Bazley's projection for a perturbed Coulomb problem in three dimensions

(a) A particle in three dimensions has H = −∇² + V with V = V₀ + P, V₀ = −2/r and P = r/(4(r + 4)) (ħ²/2m = 1). E₀ is its lowest energy. Bound E₀ from below using only matrix elements of 1/P.
(b) As in (a), with V₀ = −4/r.
(c) As in (a), with V₀ = −6/r.

Bounds are rounded outwards (lower ones down, upper ones up). Gaps and percentages come from the rounded numbers as printed.

(a) The ground state has no node, so work among radial states. Here ∇²ψ = ψ″ + 2ψ′/r, with weight r².

With V₀ alone the levels are eₙ = −1/(n + 1)², so E₀ ≥ −1. As P > 0, Cauchy–Schwarz gives P ≥ Σ|φᵢ⟩(M⁻¹)ᵢⱼ⟨φⱼ| over the first few eigenfunctions, with Mᵢⱼ = (φᵢ, φⱼ/P). This leaves all other levels unmoved. Here 1/P = 4 + 16/r. In units of ‖φ₀‖², the weighted integral of rⁿe^(−kr) is 4(n + 2)!/k^(n + 3).

Start with φ₀ = e^(−r):
  M₀₀ = ∫(16/r + 4)e^(−2r) = 16 + 4 = 20
The lowest level moves to −1 + 1/20 = −19/20, which is under e₁ = −1/4 and so bounds E₀.

Add φ₁ = (1 − r/2)e^(−r/2), of energy −1/4 and squared norm 8:
  M₀₁ = ∫(16/r − 4 − 2r)e^(−3r/2) = 256/9 − 256/27 − 256/27 = 256/27
  M₁₁ = ∫(16/r − 12 + r²)e^(−r) = 64 − 96 + 96 = 64
On this span the operator is diag(e) + M⁻¹diag(‖φ‖²) = [[−12827/13556, −216/3389], [−27/3389, −3133/27112]]. Its characteristic equation 108448E² + 115148E + 11803 = 0 has no root below −0.947, which is under e₂ = −1/9 and so bounds E₀.

Upper bound. Take ψ = (4 + r)φ with φ = e^(−5r/4), where the prefactor cancels the denominator of P. Averaging over the normalized φ², ⟨rⁿ⁺¹⟩/⟨rⁿ⟩ = 2(n + 3)/5, so ⟨1/r⟩ = 5/4, ⟨r⟩ = 6/5 and ⟨r²⟩ = 48/25. Then
  norm = ⟨r² + 8r + 16⟩ = 48/25 + 48/5 + 16 = 688/25
  kinetic = ⟨25r²/16 + 10r + 16⟩ = 3 + 12 + 16 = 31
  potential = ⟨r²/4 − r − 16 − 32/r⟩ = 12/25 − 6/5 − 16 − 40 = −1418/25
and E₀ ≤ (31 − 1418/25)/(688/25) = −643/688 < −0.9345.

So −0.9470 ≤ E₀ ≤ −0.9345, a gap of 20% of the shift that P causes (0.0635). Numerically (uncertified) E₀ ≈ −0.93647. On the same scale the lower bounds −1.0000, −0.9500 and −0.9470 miss it by 100%, 21% and 17%, and the upper by 3.1%.

(b) With V₀ alone the levels are eₙ = −4/(n + 1)², so E₀ ≥ −4. Here 1/P = 4 + 16/r. In units of ‖φ₀‖², the weighted integral of rⁿe^(−kr) is 32(n + 2)!/k^(n + 3).

Start with φ₀ = e^(−2r):
  M₀₀ = ∫(16/r + 4)e^(−4r) = 32 + 4 = 36
The lowest level moves to −4 + 1/36 = −143/36, which is under e₁ = −1 and so bounds E₀.

Add φ₁ = (1 − r)e^(−r), of energy −1 and squared norm 8:
  M₀₁ = ∫(16/r − 12 − 4r)e^(−3r) = 512/9 − 256/9 − 256/27 = 512/27
  M₁₁ = ∫(16/r − 28 + 8r + 4r²)e^(−2r) = 128 − 224 + 96 + 96 = 96
On this span the operator is diag(e) + M⁻¹diag(‖φ‖²) = [[−279973/70540, −864/17635], [−108/17635, −63979/70540]]. Its characteristic equation 282160E² + 1375808E + 1015645 = 0 has no root below −3.9691, which is under e₂ = −4/9 and so bounds E₀.

Upper bound. Take ψ = (4 + r)φ with φ = e^(−9r/4), where the prefactor cancels the denominator of P. Averaging over the normalized φ², ⟨rⁿ⁺¹⟩/⟨rⁿ⟩ = 2(n + 3)/9, so ⟨1/r⟩ = 9/4, ⟨r⟩ = 2/3 and ⟨r²⟩ = 16/27. Then
  norm = ⟨r² + 8r + 16⟩ = 16/27 + 16/3 + 16 = 592/27
  kinetic = ⟨81r²/16 + 36r + 64⟩ = 3 + 24 + 64 = 91
  potential = ⟨r²/4 − 3r − 32 − 64/r⟩ = 4/27 − 2 − 32 − 144 = −4802/27
and E₀ ≤ (91 − 4802/27)/(592/27) = −2345/592 < −3.9611.

So −3.9691 ≤ E₀ ≤ −3.9611, a gap of 21% of the shift that P causes (0.0378). Numerically (uncertified) E₀ ≈ −3.96222. On the same scale the lower bounds −4.0000, −3.9723 and −3.9691 miss it by 100%, 27% and 18%, and the upper by 3.0%.

(c) With V₀ alone the levels are eₙ = −9/(n + 1)², so E₀ ≥ −9. Here 1/P = 4 + 16/r. In units of ‖φ₀‖², the weighted integral of rⁿe^(−kr) is 108(n + 2)!/k^(n + 3).

Start with φ₀ = e^(−3r):
  M₀₀ = ∫(16/r + 4)e^(−6r) = 48 + 4 = 52
The lowest level moves to −9 + 1/52 = −467/52, which is under e₁ = −9/4 and so bounds E₀.

Add φ₁ = (1 − 3r/2)e^(−3r/2), of energy −9/4 and squared norm 8:
  M₀₁ = ∫(16/r − 20 − 6r)e^(−9r/2) = 256/3 − 1280/27 − 256/27 = 256/9
  M₁₁ = ∫(16/r − 44 + 24r + 9r²)e^(−3r) = 192 − 352 + 192 + 96 = 128
On this span the operator is diag(e) + M⁻¹diag(‖φ‖²) = [[−33219/3700, −36/925], [−9/1850, −32247/14800]]. Its characteristic equation 59200E² + 660492E + 1158057 = 0 has no root below −8.9782, which is under e₂ = −1 and so bounds E₀.

Upper bound. Take ψ = (4 + r)φ with φ = e^(−13r/4), where the prefactor cancels the denominator of P. Averaging over the normalized φ², ⟨rⁿ⁺¹⟩/⟨rⁿ⟩ = 2(n + 3)/13, so ⟨1/r⟩ = 13/4, ⟨r⟩ = 6/13 and ⟨r²⟩ = 48/169. Then
  norm = ⟨r² + 8r + 16⟩ = 48/169 + 48/13 + 16 = 3376/169
  kinetic = ⟨169r²/16 + 78r + 144⟩ = 3 + 36 + 144 = 183
  potential = ⟨r²/4 − 5r − 48 − 96/r⟩ = 12/169 − 30/13 − 48 − 312 = −61218/169
and E₀ ≤ (183 − 61218/169)/(3376/169) = −30291/3376 < −8.9724.

So −8.9782 ≤ E₀ ≤ −8.9724, a gap of 22% of the shift that P causes (0.0269). Numerically (uncertified) E₀ ≈ −8.97310. On the same scale the lower bounds −9.0000, −8.9808 and −8.9782 miss it by 100%, 29% and 19%, and the upper by 2.6%.